Raising a lower bound with dressed operators: 7 electrons in 6 orbitals of the radical [CH2]SN with its C–H4 and C–H5 bonds stretched to 2.25 Å

The radical CH₄NS (SMILES [CH2]SN), with its C–H4 and C–H5 bonds stretched from 1.07 to 2.25 Å. Bond lengths in Å: C–S 1.69. We keep 7 electrons in 6 localized ROHF/cc-pVDZ orbitals of the doublet, and freeze the other 26. Filled in the mean field: 1 = s(C), 2 = σ(C–H4), 3 = π(C–S). Half filled: 4 = s(H5). Empty: 5 = σ*(C–H4), 6 = π*(C–S).

Let a_p and b_p remove an up and a down electron from orbital p, and E_pq = a_p†a_q + b_p†b_q. Then H = Σ h_pq E_pq + ½ Σ (pq|rs) (E_pq E_rs − δ_qr E_ps) is defined by these rounded integrals, with h_pq = h_qp and (pq|rs) = (qp|rs) = (rs|pq). Any others are set to zero. That can drop small repulsion integrals, apart from their mean field, which we add to h. With that and the rounding, this H is only a model of the active space. Energies are in millihartree.
h11 = −2690, h22 = −2025, h33 = −2080, h44 = −1644, h55 = −2086, h66 = −2310, h12 = −51, h13 = 10, h14 = 97, h15 = −8, h16 = 20, h23 = −8, h24 = 29, h25 = −398, h26 = −2, h34 = 12, h35 = −13, h36 = −261, h45 = 27, h46 = 60, h56 = 1
(11|11) = 628, (11|22) = 338, (11|33) = 287, (11|44) = 273, (11|55) = 429, (11|66) = 514, (22|22) = 405, (22|33) = 229, (22|44) = 177, (22|55) = 416, (22|66) = 319, (33|33) = 436, (33|44) = 169, (33|55) = 256, (33|66) = 349, (44|44) = 596, (44|55) = 199, (44|66) = 225, (55|55) = 473, (55|66) = 399, (66|66) = 529
(12|12) = 33, (13|13) = 12, (14|14) = 19, (15|15) = 56, (16|16) = 86, (23|23) = 3, (24|24) = 7, (25|25) = 157, (26|26) = 10, (35|35) = 3, (36|36) = 73, (45|45) = 9, (46|46) = 7, (56|56) = 18
(11|12) = −8, (11|14) = −56, (11|15) = −11, (11|16) = −6, (11|24) = −6, (11|25) = 146, (11|34) = −8, (11|35) = 4, (11|36) = 107, (11|46) = −15, (22|12) = 28, (22|14) = −26, (22|15) = 26, (22|24) = 18, (22|25) = −26, (22|26) = 3, (22|35) = 3, (22|36) = 48, (22|45) = −23, (22|46) = −9, (33|12) = −5, (33|14) = −19, (33|15) = −8, (33|25) = 68, (33|34) = 9, (33|36) = −43, (33|46) = −14, (33|56) = 3, (44|12) = −19, (44|13) = −7, (44|14) = 49, (44|15) = −14, (44|16) = −10, (44|24) = −38, (44|25) = 37, (44|26) = −3, (44|34) = −9, (44|36) = 27, (44|45) = 42, (44|46) = 33, (44|56) = 5, (55|12) = 20, (55|14) = −38, (55|15) = 20, (55|16) = −3, (55|24) = 14, (55|25) = 27, (55|34) = −4, (55|35) = 4, (55|36) = 72, (55|45) = −20, (55|46) = −11, (66|12) = 3, (66|14) = −48, (66|15) = 3, (66|16) = −8, (66|25) = 135, (66|34) = −3, (66|35) = 3, (66|36) = 88, (66|46) = −18
(12|14) = −4, (12|15) = 42, (12|36) = 3, (12|45) = −9, (13|14) = −4, (13|16) = 30, (13|46) = −5, (14|15) = −3, (14|16) = −8, (14|24) = −5, (14|25) = −18, (14|36) = −13, (14|45) = 6, (14|46) = 8, (15|36) = 3, (15|45) = −11, (16|25) = −3, (16|26) = 7, (16|34) = −4, (16|46) = −14, (16|56) = 8, (23|26) = 4, (23|35) = 3, (23|56) = 6, (24|25) = −16, (24|45) = −5, (24|46) = −3, (25|26) = −3, (25|36) = 34, (25|45) = 14, (25|46) = −5, (26|35) = 5, (26|56) = 13, (34|36) = −7, (35|56) = 7, (45|46) = 4

E₀ is the lowest energy of this finite-basis H for 7 electrons with total spin 1/2. ⟨H⟩ is linear in the moments γ_pq = ⟨E_pq⟩ and Γ(pq|rs) = ⟨E_pq E_rs⟩ − δ_qr γ_ps, the spin-free one- and two-electron reduced density matrices (RDMs). As H is real, we can take the state to be real, with γ_pq = γ_qp and Γ(pq|rs) = Γ(rs|pq) = Γ(qp|sr). Minimizing ⟨H⟩ over all values of the moments that meet a chosen set of necessary conditions is a semidefinite program, and gives a lower bound (the variational 2-RDM method, or bootstrap).

Our operators are the excitations E_pq, the triplet excitations M_pq = √6 b_p†a_q, the singlet pairs S_pq = b_q a_p + b_p a_q, the triplet pairs T_pq = √6 a_q a_p, the hole pairs S† and T†, and c_p = √2 a_p and c†. The square roots only clear fractions. Averaging a state over all directions of its spin leaves γ and Γ unchanged, so we always do so, for trial states too. Then γ and Γ determine the averages of our operators' products, through ⟨a_p†a_q⟩ = γ_pq/2, ⟨a_p†b_r†b_s a_q⟩ = [2Γ(pq|rs) + Γ(ps|rq)]/6 and ⟨a_p†a_r†a_s a_q⟩ = [Γ(pq|rs) − Γ(ps|rq)]/6, and the same with a and b exchanged.

The N-representability conditions that we impose are:
- Sum rules, two for the number of electrons and one for the total spin: Σ γ_pp = 7, Σ_r Γ(pq|rr) = 6γ_pq and Σ Γ(pq|qp) = −12.
- The square O†O has ⟨O†O⟩ ≥ 0 for every real combination O of the operators in a chosen basis, so that their moment matrix ⟨A†B⟩ is positive semidefinite. It has a block for each type of operator, and the constant 1 counts as type E. Complete blocks give the P (S, T), Q (S†, T†) and G (E, M) conditions.

For a cubic operator O, the three-body terms cancel in the anticommutator {O†, O} = O†O + OO†, which we take as its square. So ⟨{O†, O}⟩ ≥ 0 is one more condition on the same moments (Erdahl). Cubic operators in the basis get blocks of their own, with entries ⟨{A†, B}⟩. The blocks Ec and Ma hold the products E_pq c_r (spin 1/2) and M_pq a_r (spin 3/2), and if complete they give the T2 condition. Sc and Ta hold S_pq c_r (spin 1/2) and T_pq a_r (spin 3/2), and give T1. Not all are independent, as S_pq c_r + S_qr c_p + S_rp c_q = 0.

This H is small enough to diagonalize, so we do that first. To make a trial state, we take the main kets of the exact lowest state, and optimize and round their amplitudes. This trial state, which we don't normalize, gives an upper bound. In its kets, pq creates the singlet pair a_p†b_q† + a_q†b_p†, pp creates a_p†b_p†, and a lone p creates a_p†.
ψ = 500|11 22 33 4⟩ − 173|11 33 55 4⟩ − 62|22 33 66 4⟩ − 42|11 22 66 4⟩ − 39|11 33 45 2⟩ − 28|11 33 44 5⟩ − 27|14 22 33 6⟩ + 26|11 33 55 2⟩ − 23|22 33 55 4⟩ + 23|33 55 66 4⟩ + 19|11 24 33 6⟩ − 17|22 33 66 1⟩ − 16|12 33 55 4⟩ − 16|14 22 33 5⟩ − 13|11 22 33 6⟩ + 13|11 33 44 2⟩ − 12|16 22 33 4⟩ + 11|11 55 66 4⟩ + 10|11 23 56 4⟩ − 10|22 33 44 1⟩ − 10|22 36 44 1⟩ − 9|11 22 33 5⟩ + 9|11 22 36 4⟩ − 9|11 25 36 4⟩ − 9|11 33 45 6⟩ + 9|14 33 55 6⟩ − 8|22 33 55 1⟩ + 7|11 36 55 4⟩ − 7|22 33 44 6⟩ + 6|11 33 56 4⟩ + 6|14 33 55 2⟩ − 6|25 33 44 1⟩ + 6|33 55 66 1⟩ − 5|11 22 44 6⟩ + 5|11 25 66 4⟩ − 5|16 22 44 3⟩ + 5|33 44 55 1⟩ + 5|33 45 66 2⟩ + 4|11 33 44 6⟩ + 4|33 44 66 5⟩ + 4|36 44 55 1⟩ − 3|11 23 55 4⟩ + 3|11 25 33 6⟩ − 3|11 33 66 4⟩ + 3|11 45 66 2⟩ + 3|14 26 33 5⟩ + 3|16 33 55 4⟩ − 3|22 36 55 4⟩ + 3|22 44 66 1⟩ + 3|22 55 66 4⟩ − 3|33 55 66 2⟩ − 2|11 33 56 2⟩ + 2|11 36 44 2⟩ − 2|11 36 55 2⟩ + 2|11 44 66 5⟩ − 2|14 33 66 2⟩ + 2|14 33 66 5⟩ − 2|15 22 36 4⟩ + 2|16 44 55 3⟩ − 2|22 33 46 5⟩ − 2|24 33 55 6⟩ + 2|33 44 55 6⟩ + |13 22 46 5⟩ − |16 23 55 4⟩
Its energy is U ≈ −9316.001, and its correlation energy, counted from its first ket, is 83. The orbitals hold 1.95, 1.76, 1.98, 1.00, 0.24 and 0.06 electrons, each rounded separately. By the gap we mean U minus the lower bound, and by a gain or loss a rise or fall of the lower bound. We also use E₀ to judge our progress and decide when to stop.

We start with every linear and quadratic operator in the basis. The bound is then −9330.16.

The solver's cost grows with the size of the moment matrix, so here we add dressed operators: fixed combinations of up to 6 terms, each of which takes only one row. To find candidates, we take the matrix that each cubic block would have if it were complete, as 1 − θ times its value at the minimizer plus θ times its value in ψ. We search it for small submatrices with a negative eigenvalue, and round the lowest eigenvectors of the most promising. There are three ways to use each: imposing only its own square, adding it to the basis as one operator, so that it can mix with the others in its block, and adding each of its terms separately. Each way includes the one before. At each step we try each candidate as one operator, and keep the one that gains most. Afterwards we compare the three ways for the winner and a random sample of the others. Choices are made before rounding, and ties or very near ties are broken arbitrarily. Gains, losses and computed bounds follow from the rounded gaps, so a very small gain or loss shows as zero. Moments, matrix entries, weights and other diagnostics are each rounded from unrounded values, so they can disagree in the last digits, or show as zero when small. Numbers are computed in floating point unless they are called proved. Proved bounds are rounded outwards, and the windows between them come from the printed numbers, as do percentages. By the minimizer we mean the optimal moments, taken near their analytic centre if they aren't unique.

The dual solution is a certificate: it writes ⟨H⟩ as the bound plus nonnegative terms, such as weighted squares. A term's slack is its value in ψ, so the slacks add up to the gap and show where the bound, or ψ, falls short. In a tight certificate, an operator's square can therefore have a large weight only if the operator nearly annihilates ψ. A certificate's split into squares isn't unique, so squares that we quote in different places can come from different splits. If a square averages to −v at the minimizer, forcing it up to zero should raise the bound by about kv²/2, where k is its stiffness. A new operator often gains more than that, since it allows other squares too. One extra solve gives the stiffness of every square: 1/k = gᵀ(∇²Φ)⁻¹g, where g is the gradient of that average with respect to the independent moments, and Φ = −μ Σ log det is the interior-point solver's barrier, summed over the blocks and scalar inequalities, at the central path's point with μ = gap/200.

Step 1. The gap is 14.16. We try 16 candidates, and show 5.
Slack in each block or other part of the certificate, leaving out any that rounds to zero: E 5.4, M 3.4, S 1.1, S† 3.5, T† 0.8.
The off-diagonal moments that lower the minimizer's energy most, relative to ψ, are Γ(11|25) = 0.051 (0.076 in ψ; coefficient 292 in ⟨H⟩, counting every term with this moment), Γ(11|14) = 0.09 (0.03 in ψ; coefficient −112 in ⟨H⟩) and Γ(14|22) = 0.18 (0.05 in ψ; coefficient −52 in ⟨H⟩).
The minimizer has Γ(14|41) = −0.87 (−0.97 in ψ; coefficient 19 in ⟨H⟩) and γ11 = 1.91 (1.95 in ψ). For A = M11a4, B = M21a2, C = M41a4 and D = M61a4,
⟨{A†, A}⟩ = 3γ11 − 3Γ(11|11) − Γ(11|44) − 2Γ(14|41) = −0.088
⟨{A†, B}⟩ = −2Γ(12|24) − Γ(14|22) = −0.04, ⟨{B†, B}⟩ = 3γ22 − Γ(11|22) − 2Γ(12|21) − 3Γ(22|22) = 0.08
⟨{A†, C}⟩ = 3γ14 − 3Γ(11|14) − 3Γ(14|44) = −0.16, ⟨{B†, C}⟩ = −Γ(22|44) − 2Γ(24|42) = −0.01, ⟨{C†, C}⟩ = 3γ44 − Γ(11|44) − 2Γ(14|41) − 3Γ(44|44) = 2.78
⟨{A†, D}⟩ = 3γ16 − 3Γ(11|16) − Γ(14|46) − 2Γ(16|44) = 0.15, ⟨{B†, D}⟩ = −Γ(22|46) − 2Γ(24|62) = −0.01, ⟨{C†, D}⟩ = 3γ46 − 2Γ(11|46) − Γ(14|61) − 3Γ(44|46) = 0.04, ⟨{D†, D}⟩ = 3γ66 + Γ(11|44) − 2Γ(11|66) − Γ(14|41) − Γ(16|61) − 2Γ(44|66) − Γ(46|64) = 2.77
So O = A + 0.2B + 0.1C − 0.1D has ⟨{O†, O}⟩ = −0.11, against 0.053 in ψ.
θ | O | ⟨{O†, O}⟩ | in ψ | k | kv²/2 | gain from its square | as one operator | as separate terms
0.7 | E45c2 − 0.2 E46c2 − 0.1 E42c2 + 0.1 E45c5 + 0.07 E41c2 | −0.092 | 0.033 | 31 | 0.13 | 0.10 | 0.10 | 0.15
0 | M11a4 + 0.2 M21a2 + 0.1 M41a4 − 0.1 M61a4 | −0.11 | 0.053 | 140 | 0.85 | 0.76 | 0.76 | 0.95
0.7 | M11a4 + 0.1 M61a6 + 0.03 M41a4 | −0.10 | 0.016 | 130 | 0.65 | 0.78 | 0.78 | 0.84
0.7 | S44c2 − 0.1 S14c2 + 0.1 S14c5 − 0.1 S55c4 − 0.07 S22c4 | −0.11 | 0.015 | 47 | 0.28 | 0.28 | 0.28 | 0.35
0 | T14a6 + 0.3 T14a5 − 0.1 T12a4 | −0.046 | 0.062 | 92 | 0.10 | 0.08 | 0.08 | 0.09
We keep M11a4 + 0.1 M61a6 + 0.03 M41a4.

Step 2. The gap is 13.38. We try 16 candidates, and show 5.
Terms with most slack, taking at most one from each block: the square of E25 + 0.8 E66 + 0.77 E11 − 2.29 + … with weight 103 has 2.0; the square of M11 − 0.88 M25 + 0.77 M16 + 0.65 M12 + … with weight 5.9 has 1.5.
The minimizer has γ66 = 0.12 (0.06 in ψ) and Γ(56|65) = −0.05 (0.00 in ψ; coefficient 18 in ⟨H⟩). For A = S56c1 and B = S26c1,
⟨{A†, A}⟩ = 4 − 2γ11 − 2γ55 − 2γ66 + Γ(11|55) + Γ(11|66) + 2Γ(55|66) + 2Γ(56|65) = 0.010
⟨{A†, B}⟩ = −2γ25 + Γ(11|25) + 2Γ(25|66) + 2Γ(26|65) = −0.076, ⟨{B†, B}⟩ = 4 − 2γ11 − 2γ22 − 2γ66 + Γ(11|22) + Γ(11|66) + 2Γ(22|66) + 2Γ(26|62) = 0.07
So O = A + 0.7B has ⟨{O†, O}⟩ = −0.062, against 0.028 in ψ.
θ | O | ⟨{O†, O}⟩ | in ψ | k | kv²/2 | gain from its square | as one operator | as separate terms
0 | E45c2 − 0.7 E42c5 − 0.4 E46c2 + 0.3 E45c5 + 0.2 E41c2 + 0.2 E46c5 | −0.19 | 0.17 | 7.1 | 0.13 | 0.11 | 0.11 | 0.12
0.7 | M12a5 − 0.8 M11a2 + 0.7 M11a5 − 0.2 M12a4 + 0.2 M21a5 − 0.06 M42a4 | −0.10 | 0.028 | 50 | 0.25 | 0.30 | 0.30 | 0.46
0.7 | S45c2 + 0.9 S44c2 − 0.6 S44c1 − 0.3 S45c1 − 0.2 S46c2 − 0.2 S55c4 | −0.32 | 0.041 | 14 | 0.72 | 0.48 | 0.48 | 0.65
0 | S15c6 − 0.5 S26c1 | −0.053 | 0.018 | 260 | 0.37 | 0.39 | 0.39 | 0.40
0 | S56c1 + 0.7 S26c1 | −0.062 | 0.028 | 180 | 0.35 | 0.29 | 0.29 | 0.29
We keep S45c2 + 0.9 S44c2 − 0.6 S44c1 − 0.3 S45c1 − 0.2 S46c2 − 0.2 S55c4. To see why S44c1 and S45c1 go together, note that S44c1|11 33 44 5⟩ = −2 S45c1|11 33 55 4⟩. These kets have amplitudes −28 and −173 in ψ, so they cancel in S44c1 + 0.32 S45c1. Its square averages to 0.017 in ψ, against 0.038 for S44c1 alone.

Step 3. The gap is 12.90. We try 17 candidates, and show 6.
The minimizer has Γ(24|46) = 0.18 (0.06 in ψ; coefficient −6 in ⟨H⟩) and Γ(22|44) = 1.728 (1.758 in ψ). For A = S24c5, B = S25c4 and C = S46c5,
⟨{A†, A}⟩ = 4 − 2γ22 − 2γ44 − 2γ55 + 2Γ(22|44) + Γ(22|55) + 2Γ(24|42) + Γ(44|55) = 0.04
⟨{A†, B}⟩ = −2 + γ22 + γ44 + γ55 − Γ(22|44) − Γ(22|55) − Γ(24|42) − Γ(25|52) + Γ(45|54) = 0.03, ⟨{B†, B}⟩ = 4 − 2γ22 − 2γ44 − 2γ55 + Γ(22|44) + 2Γ(22|55) + 2Γ(25|52) + Γ(44|55) = 0.05
⟨{A†, C}⟩ = −2γ26 + 2Γ(24|46) + 2Γ(26|44) + Γ(26|55) = 0.37, ⟨{B†, C}⟩ = γ26 − Γ(24|46) − Γ(25|56) − Γ(26|44) − Γ(26|55) = −0.19, ⟨{C†, C}⟩ = 4 − 2γ44 − 2γ55 − 2γ66 + Γ(44|55) + 2Γ(44|66) + 2Γ(46|64) + Γ(55|66) = 1.81
So O = A − 0.6B − 0.3C has ⟨{O†, O}⟩ = −0.11, against 0.10 in ψ.
θ | O | ⟨{O†, O}⟩ | in ψ | k | kv²/2 | gain from its square | as one operator | as separate terms
0 | M54a5 + 0.8 M11a4 − 0.5 M21a5 + 0.3 M51a5 − 0.2 M52a5 + 0.1 M51a2 | −0.10 | 0.092 | 15 | 0.08 | 0.09 | 0.28 | 0.43
0 | S24c5 − 0.6 S25c4 − 0.3 S46c5 | −0.11 | 0.10 | 6.7 | 0.04 | 0.03 | 0.08 | 0.11
0.7 | S56c1 − 0.8 S15c6 − 0.4 S25c6 + 0.4 S26c1 − 0.3 S12c6 + 0.1 S23c1 | −0.21 | 0.037 | 68 | 1.5 | 1.04 | 1.05 | 1.46
0.7 | S56c1 + 0.4 S26c1 + 0.06 S23c1 | −0.067 | 0.014 | 310 | 0.70 | 0.50 | 0.50 | 0.67
0.7 | T24a5 − 0.2 T12a5 − 0.2 T25a6 − 0.15 T14a5 − 0.05 T12a4 + 0.03 T45a6 | −0.033 | 0.012 | 74 | 0.04 | 0.05 | 0.05 | 0.08
0.7 | T24a5 − 0.2 T25a6 − 0.13 T14a5 − 0.04 T12a4 + 0.03 T45a6 | −0.027 | 0.010 | 78 | 0.03 | 0.04 | 0.04 | 0.06
We keep S56c1 − 0.8 S15c6 − 0.4 S25c6 + 0.4 S26c1 − 0.3 S12c6 + 0.1 S23c1. Note that S56c1|11 23 56 4⟩ = −2 S23c1|11 22 33 4⟩ and S56c1|11 25 36 4⟩ = S23c1|11 22 33 4⟩. In ψ, |11 23 56 4⟩, |11 25 36 4⟩ and |11 22 33 4⟩ have amplitudes 10, −9 and 500, so they cancel in S56c1 + 0.058 S23c1. Its square averages to 0.014 in ψ, against 0.025 for S56c1 alone.

Step 4. The gap is 11.85. We try 13 candidates, and show 6.
The minimizer has γ66 = 0.12 (0.06 in ψ) and Γ(11|55) = 0.42 (0.46 in ψ). For A = S15c6, B = S26c1, C = S11c6 and D = S22c6,
⟨{A†, A}⟩ = 4 − 2γ11 − 2γ55 − 2γ66 + 2Γ(11|55) + Γ(11|66) + 2Γ(15|51) + Γ(55|66) = 0.027
⟨{A†, B}⟩ = γ25 − Γ(11|25) − Γ(12|51) − Γ(25|66) − Γ(26|65) = 0.040, ⟨{B†, B}⟩ = 4 − 2γ11 − 2γ22 − 2γ66 + Γ(11|22) + Γ(11|66) + 2Γ(22|66) + 2Γ(26|62) = 0.043
⟨{A†, C}⟩ = −4γ15 + 4Γ(11|15) + 2Γ(15|66) = 0.026, ⟨{B†, C}⟩ = 2γ12 − 2Γ(11|12) − 2Γ(12|66) − 2Γ(16|62) = −0.033, ⟨{C†, C}⟩ = 8 − 8γ11 − 4γ66 + 4Γ(11|11) + 4Γ(11|66) = 0.17
⟨{A†, D}⟩ = 4Γ(12|52) = −0.02, ⟨{B†, D}⟩ = 2γ12 − 2Γ(12|22) + 2Γ(16|62) = 0.05, ⟨{C†, D}⟩ = 4Γ(12|12) = 0.16, ⟨{D†, D}⟩ = 8 − 8γ22 − 4γ66 + 4Γ(22|22) + 4Γ(22|66) = 0.98
So O = A − 0.9B − 0.4C + 0.1D has ⟨{O†, O}⟩ = −0.044, against 0.046 in ψ.
θ | O | ⟨{O†, O}⟩ | in ψ | k | kv²/2 | gain from its square | as one operator | as separate terms
0 | E42c5 − 0.7 E45c2 + 0.3 E42c2 − 0.2 E41c2 − 0.2 E46c5 | −0.080 | 0.12 | 7.7 | 0.02 | 0.02 | 0.02 | 0.03
0 | M62a5 + 0.7 M52a5 − 0.5 M51a5 + 0.5 M52a6 + 0.3 M44a5 − 0.2 M25a6 | −0.11 | 0.19 | 17 | 0.10 | 0.10 | 0.13 | 0.15
0 | S45c2 − 0.9 S24c5 − 0.8 S44c2 + 0.4 S14c2 + 0.3 S46c5 + 0.2 S22c4 | −0.27 | 0.27 | 2.7 | 0.10 | 0.09 | 0.10 | 0.25
0.7 | S44c2 − 0.9 S45c2 + 0.6 S15c2 + 0.2 S46c2 − 0.1 S14c2 − 0.1 S22c4 | −0.12 | 0.030 | 7.2 | 0.05 | 0.04 | 0.04 | 0.19
0 | S15c6 − 0.9 S26c1 − 0.4 S11c6 + 0.1 S22c6 | −0.044 | 0.046 | 85 | 0.08 | 0.09 | 0.19 | 0.23
0 | T25a6 + 0.8 T15a6 − 0.6 T24a5 − 0.5 T12a6 − 0.2 T13a5 − 0.2 T24a6 | −0.048 | 0.037 | 28 | 0.03 | 0.04 | 0.04 | 0.04
We keep S15c6 − 0.9 S26c1 − 0.4 S11c6 + 0.1 S22c6. Since S11c6 takes an electron from the nearly empty π*(C–S), and its adjoint puts an electron into the nearly full s(C), both nearly annihilate ψ, and its square averages to only 0.10 there.

Step 5. The gap is 11.66. We try 15 candidates, and show 6.
The minimizer has Γ(24|46) = 0.15 (0.06 in ψ; coefficient −6 in ⟨H⟩) and Γ(22|44) = 1.739 (1.758 in ψ). For A = S24c5, B = S25c4 and C = S46c5,
⟨{A†, A}⟩ = 4 − 2γ22 − 2γ44 − 2γ55 + 2Γ(22|44) + Γ(22|55) + 2Γ(24|42) + Γ(44|55) = 0.02
⟨{A†, B}⟩ = −2 + γ22 + γ44 + γ55 − Γ(22|44) − Γ(22|55) − Γ(24|42) − Γ(25|52) + Γ(45|54) = 0.028, ⟨{B†, B}⟩ = 4 − 2γ22 − 2γ44 − 2γ55 + Γ(22|44) + 2Γ(22|55) + 2Γ(25|52) + Γ(44|55) = 0.05
⟨{A†, C}⟩ = −2γ26 + 2Γ(24|46) + 2Γ(26|44) + Γ(26|55) = 0.30, ⟨{B†, C}⟩ = γ26 − Γ(24|46) − Γ(25|56) − Γ(26|44) − Γ(26|55) = −0.15, ⟨{C†, C}⟩ = 4 − 2γ44 − 2γ55 − 2γ66 + Γ(44|55) + 2Γ(44|66) + 2Γ(46|64) + Γ(55|66) = 1.79
So O = A − 0.6B − 0.2C has ⟨{O†, O}⟩ = −0.080, against 0.052 in ψ.
θ | O | ⟨{O†, O}⟩ | in ψ | k | kv²/2 | gain from its square | as one operator | as separate terms
0 | M54a5 + 0.6 M51a5 + 0.5 M11a5 + 0.1 M51a4 | −0.046 | 0.050 | 14 | 0.01 | 0.02 | 0.04 | 0.09
0.7 | M12a5 + 0.7 M11a5 − 0.6 M11a2 − 0.2 M12a4 + 0.07 M51a2 − 0.05 M42a4 | −0.069 | 0.023 | 68 | 0.16 | 0.18 | 0.18 | 0.28
0 | S24c5 − 0.6 S25c4 − 0.5 S22c5 − 0.2 S46c5 + 0.1 S12c4 | −0.16 | 0.060 | 5.2 | 0.07 | 0.07 | 0.10 | 0.16
0 | S24c5 − 0.6 S25c4 − 0.2 S46c5 | −0.080 | 0.052 | 7.1 | 0.02 | 0.03 | 0.12 | 0.13
0.7 | S24c5 − 0.3 S22c5 − 0.1 S46c5 − 0.06 S22c4 + 0.05 S12c4 | −0.073 | 0.015 | 19 | 0.05 | 0.05 | 0.08 | 0.17
0 | S24c5 − 0.7 S25c4 − 0.5 S22c5 − 0.2 S46c5 | −0.15 | 0.059 | 4.4 | 0.05 | 0.05 | 0.11 | 0.15
We keep M12a5 + 0.7 M11a5 − 0.6 M11a2 − 0.2 M12a4 + 0.07 M51a2 − 0.05 M42a4.

Step 6. The gap is 11.48. We try 14 candidates, and show 5.
The minimizer has γ24 = −0.08 (−0.04 in ψ; coefficient 58 in ⟨H⟩) and γ55 = 0.260 (0.242 in ψ). For A = S24c5, B = S25c4, C = S22c5 and D = S46c5,
⟨{A†, A}⟩ = 4 − 2γ22 − 2γ44 − 2γ55 + 2Γ(22|44) + Γ(22|55) + 2Γ(24|42) + Γ(44|55) = 0.04
⟨{A†, B}⟩ = −2 + γ22 + γ44 + γ55 − Γ(22|44) − Γ(22|55) − Γ(24|42) − Γ(25|52) + Γ(45|54) = 0.030, ⟨{B†, B}⟩ = 4 − 2γ22 − 2γ44 − 2γ55 + Γ(22|44) + 2Γ(22|55) + 2Γ(25|52) + Γ(44|55) = 0.05
⟨{A†, C}⟩ = −4γ24 + 4Γ(22|24) + 2Γ(24|55) = 0.032, ⟨{B†, C}⟩ = 2γ24 − 2Γ(22|24) + 2Γ(25|54) = −0.05, ⟨{C†, C}⟩ = 8 − 8γ22 − 4γ55 + 4Γ(22|22) + 4Γ(22|55) = 0.07
⟨{A†, D}⟩ = −2γ26 + 2Γ(24|46) + 2Γ(26|44) + Γ(26|55) = 0.29, ⟨{B†, D}⟩ = γ26 − Γ(24|46) − Γ(25|56) − Γ(26|44) − Γ(26|55) = −0.15, ⟨{C†, D}⟩ = 4Γ(24|26) = −0.06, ⟨{D†, D}⟩ = 4 − 2γ44 − 2γ55 − 2γ66 + Γ(44|55) + 2Γ(44|66) + 2Γ(46|64) + Γ(55|66) = 1.79
So O = A − 0.8B − 0.6C − 0.2D has ⟨{O†, O}⟩ = −0.14, against 0.066 in ψ.
θ | O | ⟨{O†, O}⟩ | in ψ | k | kv²/2 | gain from its square | as one operator | as separate terms
0 | E62c5 − 0.4 E35c2 + 0.1 E34c2 − 0.1 E61c5 + 0.1 E62c4 − 0.05 E62c2 | −0.018 | 0.042 | 79 | 0.01 | 0.02 | 0.02 | 0.03
0 | E62c5 − 0.3 E35c2 − 0.1 E61c5 + 0.1 E62c4 | −0.010 | 0.043 | 80 | <0.01 | 0.01 | 0.01 | 0.01
0 | M11a4 + M54a5 − 0.4 M21a5 + 0.3 M51a5 + 0.3 M64a6 + 0.1 M51a2 | −0.12 | 0.065 | 17 | 0.12 | 0.13 | 0.34 | 0.62
0 | S24c5 − 0.8 S25c4 − 0.6 S22c5 − 0.2 S46c5 | −0.14 | 0.066 | 3.4 | 0.03 | 0.03 | 0.08 | 0.12
0 | T24a5 − 0.2 T14a5 + 0.1 T45a6 − 0.06 T12a4 | −0.018 | 0.036 | 72 | 0.01 | 0.01 | 0.01 | 0.02
We keep M11a4 + M54a5 − 0.4 M21a5 + 0.3 M51a5 + 0.3 M64a6 + 0.1 M51a2. Note that M21a5|11 33 55 4⟩ = −M51a2|11 22 33 4⟩. These kets have amplitudes −173 and 500 in ψ, so they cancel in M21a5 − 0.35 M51a2. Its square averages to 0.12 in ψ, against 0.74 for M21a5 alone.

Step 7. The gap is 11.14. We try 13 candidates, and show 5.
The minimizer has γ45 = −0.08 (−0.04 in ψ; coefficient 54 in ⟨H⟩) and Γ(14|45) = −0.17 (−0.07 in ψ; coefficient 12 in ⟨H⟩). For A = S45c2, B = S44c2, C = S14c2 and D = S22c4,
⟨{A†, A}⟩ = 4 − 2γ22 − 2γ44 − 2γ55 + Γ(22|44) + Γ(22|55) + 2Γ(44|55) + 2Γ(45|54) = 0.070
⟨{A†, B}⟩ = −4γ45 + 2Γ(22|45) + 4Γ(44|45) = −0.004, ⟨{B†, B}⟩ = 8 − 4γ22 − 8γ44 + 4Γ(22|44) + 4Γ(44|44) = 0.04
⟨{A†, C}⟩ = −2γ15 + 2Γ(14|45) + Γ(15|22) + 2Γ(15|44) = −0.30, ⟨{B†, C}⟩ = −4γ14 + 2Γ(14|22) + 4Γ(14|44) = 0.21, ⟨{C†, C}⟩ = 4 − 2γ11 − 2γ22 − 2γ44 + Γ(11|22) + 2Γ(11|44) + 2Γ(14|41) + Γ(22|44) = 1.77
⟨{A†, D}⟩ = 2γ25 − 2Γ(22|25) − 2Γ(24|45) − 2Γ(25|44) = −0.41, ⟨{B†, D}⟩ = 4γ24 − 4Γ(22|24) − 4Γ(24|44) = 0.14, ⟨{C†, D}⟩ = 2γ12 − 2Γ(12|22) − 2Γ(12|44) − 2Γ(14|42) = 0.07, ⟨{D†, D}⟩ = 8 − 8γ22 − 4γ44 + 4Γ(22|22) + 4Γ(22|44) = 3.84
So O = A − 0.7B + 0.2C + 0.1D has ⟨{O†, O}⟩ = −0.073, against 0.051 in ψ.
θ | O | ⟨{O†, O}⟩ | in ψ | k | kv²/2 | gain from its square | as one operator | as separate terms
0 | M62a5 − 0.6 M22a4 + 0.6 M52a5 + 0.5 M52a6 − 0.2 M25a6 + 0.2 M44a5 | −0.090 | 0.13 | 17 | 0.07 | 0.06 | 0.11 | 0.20
0 | M62a5 − 0.7 M22a4 + 0.7 M52a5 − 0.5 M51a5 + 0.2 M44a5 | −0.065 | 0.13 | 17 | 0.04 | 0.03 | 0.12 | 0.31
0 | S45c2 − 0.8 S24c5 − 0.7 S55c2 + 0.3 S14c2 + 0.2 S22c4 + 0.2 S46c5 | −0.20 | 0.16 | 5.4 | 0.11 | 0.10 | 0.14 | 0.22
0 | S45c2 − 0.7 S44c2 + 0.2 S14c2 + 0.1 S22c4 | −0.073 | 0.051 | 10 | 0.03 | 0.02 | 0.05 | 0.11
0.7 | S24c5 − 0.9 S45c2 + 0.7 S55c2 − 0.17 S22c4 − 0.17 S46c5 − 0.14 S14c2 | −0.17 | 0.062 | 4.3 | 0.06 | 0.06 | 0.06 | 0.22
We keep S45c2 − 0.8 S24c5 − 0.7 S55c2 + 0.3 S14c2 + 0.2 S22c4 + 0.2 S46c5. Note that S45c2|11 33 45 2⟩ = S22c4|11 22 33 4⟩. These kets have amplitudes −39 and 500 in ψ, so they cancel in S45c2 + 0.078 S22c4. Its square averages to 0.028 in ψ, against 0.060 for S45c2 alone.

Step 8. The gap is 11.00. We try 15 candidates, and show 5.
The minimizer has γ66 = 0.11 (0.06 in ψ). For A = S66c1, B = S55c1, C = S22c1 and D = S33c1,
⟨{A†, A}⟩ = 8 − 4γ11 − 8γ66 + 4Γ(11|66) + 4Γ(66|66) = 0.091
⟨{A†, B}⟩ = 4Γ(56|56) = 0.048, ⟨{B†, B}⟩ = 8 − 4γ11 − 8γ55 + 4Γ(11|55) + 4Γ(55|55) = 0.856
⟨{A†, C}⟩ = 4Γ(26|26) = 0.058, ⟨{B†, C}⟩ = 4Γ(25|25) = −2.34, ⟨{C†, C}⟩ = 8 − 4γ11 − 8γ22 + 4Γ(11|22) + 4Γ(22|22) = 6.78
⟨{A†, D}⟩ = 4Γ(36|36) = −0.75, ⟨{B†, D}⟩ = 4Γ(35|35) = 0.03, ⟨{C†, D}⟩ = 4Γ(23|23) = −0.02, ⟨{D†, D}⟩ = 8 − 4γ11 − 8γ33 + 4Γ(11|33) + 4Γ(33|33) = 7.57
So O = A − 0.8B − 0.3C + 0.1D has ⟨{O†, O}⟩ = −0.064, against 0.082 in ψ.
θ | O | ⟨{O†, O}⟩ | in ψ | k | kv²/2 | gain from its square | as one operator | as separate terms
0 | E62c5 − 0.5 E35c2 + 0.2 E32c1 − 0.2 E61c5 − 0.1 E62c2 + 0.1 E62c4 | −0.025 | 0.054 | 70 | 0.02 | 0.03 | 0.03 | 0.05
0 | M22a4 − 0.4 M52a5 − 0.4 M62a5 + 0.3 M33a4 − 0.1 M24a5 − 0.1 M44a5 | −0.076 | 0.045 | 23 | 0.07 | 0.06 | 0.08 | 0.20
0 | S66c1 − 0.8 S55c1 − 0.3 S22c1 − 0.3 S46c1 + 0.2 S66c2 + 0.1 S33c1 | −0.12 | 0.074 | 44 | 0.32 | 0.31 | 0.38 | 0.48
0 | S66c1 − 0.8 S55c1 − 0.3 S22c1 + 0.1 S33c1 | −0.064 | 0.082 | 41 | 0.08 | 0.09 | 0.19 | 0.23
0 | T24a5 − 0.2 T14a5 − 0.2 T25a6 − 0.1 T12a4 + 0.1 T45a6 | −0.031 | 0.045 | 79 | 0.04 | 0.04 | 0.04 | 0.08
We keep S66c1 − 0.8 S55c1 − 0.3 S22c1 − 0.3 S46c1 + 0.2 S66c2 + 0.1 S33c1. Note that S66c1|11 22 66 4⟩ = S33c1|11 22 33 4⟩. These kets have amplitudes −42 and 500 in ψ, so they cancel in S66c1 + 0.084 S33c1. Its square averages to 0.042 in ψ, against 0.092 for S66c1 alone.

Step 9. The gap is 10.62. We try 13 candidates, and show 5.
Off the diagonal, the energy is lowered most by Γ(11|14) = 0.08 (0.03 in ψ; coefficient −112 in ⟨H⟩), γ36 = 0.028 (0.016 in ψ; coefficient −522 in ⟨H⟩) and γ46 = −0.08 (−0.03 in ψ; coefficient 120 in ⟨H⟩).
The minimizer has Γ(24|42) = −0.83 (−0.88 in ψ; coefficient 7 in ⟨H⟩) and Γ(23|32) = −1.70 (−1.74 in ψ; coefficient 3 in ⟨H⟩). For A = M22a4, B = M33a4, C = M52a5 and D = M24a5,
⟨{A†, A}⟩ = 3γ22 − 3Γ(22|22) − Γ(22|44) − 2Γ(24|42) = 0.025
⟨{A†, B}⟩ = −Γ(22|33) − 2Γ(23|32) = −0.039, ⟨{B†, B}⟩ = 3γ33 − 3Γ(33|33) − Γ(33|44) − 2Γ(34|43) = 0.06
⟨{A†, C}⟩ = −Γ(24|55) − 2Γ(25|54) = 0.038, ⟨{B†, C}⟩ = 0, ⟨{C†, C}⟩ = 3γ55 − Γ(22|55) − 2Γ(25|52) − 3Γ(55|55) = 0.11
⟨{A†, D}⟩ = 3Γ(22|25) + Γ(24|45) − Γ(25|44) = 0.31, ⟨{B†, D}⟩ = 2Γ(23|35) + Γ(25|33) = 0.00, ⟨{C†, D}⟩ = −3Γ(24|25) = −0.12, ⟨{D†, D}⟩ = 3γ22 − 2Γ(22|44) − 2Γ(22|55) − Γ(24|42) − Γ(25|52) + Γ(44|55) − Γ(45|54) = 2.88
So O = A + 0.4B − 0.3C − 0.1D has ⟨{O†, O}⟩ = −0.050, against 0.033 in ψ.
θ | O | ⟨{O†, O}⟩ | in ψ | k | kv²/2 | gain from its square | as one operator | as separate terms
0 | M22a4 + 0.4 M33a4 − 0.3 M52a5 − 0.1 M24a5 | −0.050 | 0.033 | 30 | 0.04 | 0.04 | 0.08 | 0.14
0 | M22a4 − 0.5 M52a5 + 0.3 M33a4 − 0.3 M62a5 − 0.1 M24a5 − 0.1 M44a5 | −0.076 | 0.042 | 25 | 0.07 | 0.08 | 0.11 | 0.22
0.7 | M22a4 − 0.6 M52a5 + 0.5 M33a4 + 0.5 M42a5 − 0.13 M24a5 − 0.07 M44a5 | −0.090 | 0.030 | 22 | 0.09 | 0.10 | 0.13 | 0.23
0 | S55c2 + 0.6 S45c2 + 0.1 S11c2 − 0.1 S55c4 | −0.041 | 0.056 | 18 | 0.02 | 0.02 | 0.23 | 0.30
0.7 | T24a5 − 0.2 T15a6 − 0.14 T14a5 − 0.1 T25a6 − 0.04 T12a4 + 0.02 T45a6 | −0.027 | 0.010 | 110 | 0.04 | 0.06 | 0.06 | 0.07
We keep S55c2 + 0.6 S45c2 + 0.1 S11c2 − 0.1 S55c4.

Step 10. The gap is 10.39. We try 13 candidates, and show 5.
θ | O | ⟨{O†, O}⟩ | in ψ | k | kv²/2 | gain from its square | as one operator | as separate terms
0 | M22a4 + 0.5 M33a4 − 0.4 M52a5 − 0.1 M24a5 | −0.038 | 0.035 | 29 | 0.02 | 0.02 | 0.03 | 0.10
0 | S22c5 − S45c2 + 0.7 S25c4 − 0.2 S11c5 − 0.2 S14c2 + 0.2 S55c4 | −0.12 | 0.11 | 7.5 | 0.05 | 0.05 | 0.13 | 0.38
0 | T24a5 − 0.2 T14a5 − 0.1 T12a4 | −0.018 | 0.024 | 98 | 0.02 | 0.02 | 0.02 | 0.03
0.7 | T24a5 − 0.2 T15a6 − 0.14 T14a5 − 0.1 T25a6 − 0.04 T12a4 | −0.025 | 0.0090 | 120 | 0.04 | 0.04 | 0.04 | 0.05
0.7 | T24a5 − 0.2 T15a6 − 0.2 T25a6 − 0.15 T14a5 − 0.04 T12a4 + 0.02 T45a6 | −0.029 | 0.010 | 110 | 0.05 | 0.06 | 0.06 | 0.07
We keep S22c5 − S45c2 + 0.7 S25c4 − 0.2 S11c5 − 0.2 S14c2 + 0.2 S55c4.

Step 11. The gap is 10.26. We try 14 candidates, and show 5.
Slack by part: E 4.2, M 1.8, S 0.4, S† 2.0, T† 0.4, Ma 0.4, Sc 1.1.
θ | O | ⟨{O†, O}⟩ | in ψ | k | kv²/2 | gain from its square | as one operator | as separate terms
0 | E62c5 − 0.4 E35c2 − 0.2 E61c5 + 0.06 E62c4 − 0.05 E62c2 | −0.010 | 0.039 | 83 | <0.01 | 0.01 | 0.01 | 0.01
0 | M52a5 + 0.7 M22a5 + 0.7 M62a5 − 0.6 M22a4 + 0.2 M44a5 + 0.1 M42a4 | −0.028 | 0.11 | 22 | 0.01 | 0.01 | 0.22 | 0.30
0 | S12c5 − 0.9 S24c5 + 0.7 S25c4 + 0.2 S46c5 | −0.060 | 0.077 | 10 | 0.02 | 0.02 | 0.05 | 0.10
0 | T24a5 − 0.2 T14a5 − 0.05 T12a4 + 0.05 T45a6 | −0.017 | 0.017 | 120 | 0.02 | 0.02 | 0.02 | 0.02
0 | T24a5 − 0.2 T14a5 − 0.2 T25a6 + 0.1 T45a6 − 0.05 T12a4 | −0.019 | 0.033 | 100 | 0.02 | 0.03 | 0.03 | 0.03
We keep M52a5 + 0.7 M22a5 + 0.7 M62a5 − 0.6 M22a4 + 0.2 M44a5 + 0.1 M42a4.

With 11 dressed operators, the bound is −9326.04 and the gap is 10.04. We stop here to keep the program small. The operators' squares alone would leave a gap of 10.97, and their separate terms (47 operators) would leave 8.41.
For comparison, a greedy search with up to 11 plain operators, which also adds many operators at once and prunes them, picks these, with the gap after each: M11a4 → 13.56. It takes two more steps, to a gap of 13.28 with 3 operators added in all, but we undo them because they gain less per operator than this search's threshold for a last step, about 1.5% of the gap. For the dressed operators the threshold was 0.5%, so the comparison isn't on equal terms.

Completing every cubic block would leave a gap of 2.546.

The sum-of-squares certificate for the conditions that we chose, rounded to rational numbers and verified in exact arithmetic, proves E₀ ≥ −9326.04. These are some of its main squares:
weight | operator | slack
131 | E25 + 0.45 E66 + 0.44 E11 − 0.98 + … | 1.5
92 | E36 − 0.14 E16 − 0.14 E22 + 0.39 + … | 0.6
77 | S11† + 0.28 S25† + 0.23 S36† + 0.2 S12† + … | 0.5
22 | S22† − 0.77 S25† + 0.42 S12† + 0.32 S55† + … | 0.1
22 | S66 + 0.48 S55 + 0.17 S25 + 0.17 S11 + … | 0.3
3.8 | S66c1 − 0.84 S55c2 − 0.8 S55c1 − 0.34 S24c5 + … | 0.3
Since S66c1 takes an electron from the nearly empty π*(C–S), and its adjoint puts an electron into the nearly full s(C), both nearly annihilate ψ, and its square averages to only 0.092 there.

With the trial state, we have proved −9326.04 ≤ E₀ ≤ −9316.00, a window of 10.04, or 12% of ψ's correlation energy. Our earlier diagonalization gave E₀ ≈ −9316.34, so the lower bound is off by 9.70 and the upper by 0.34.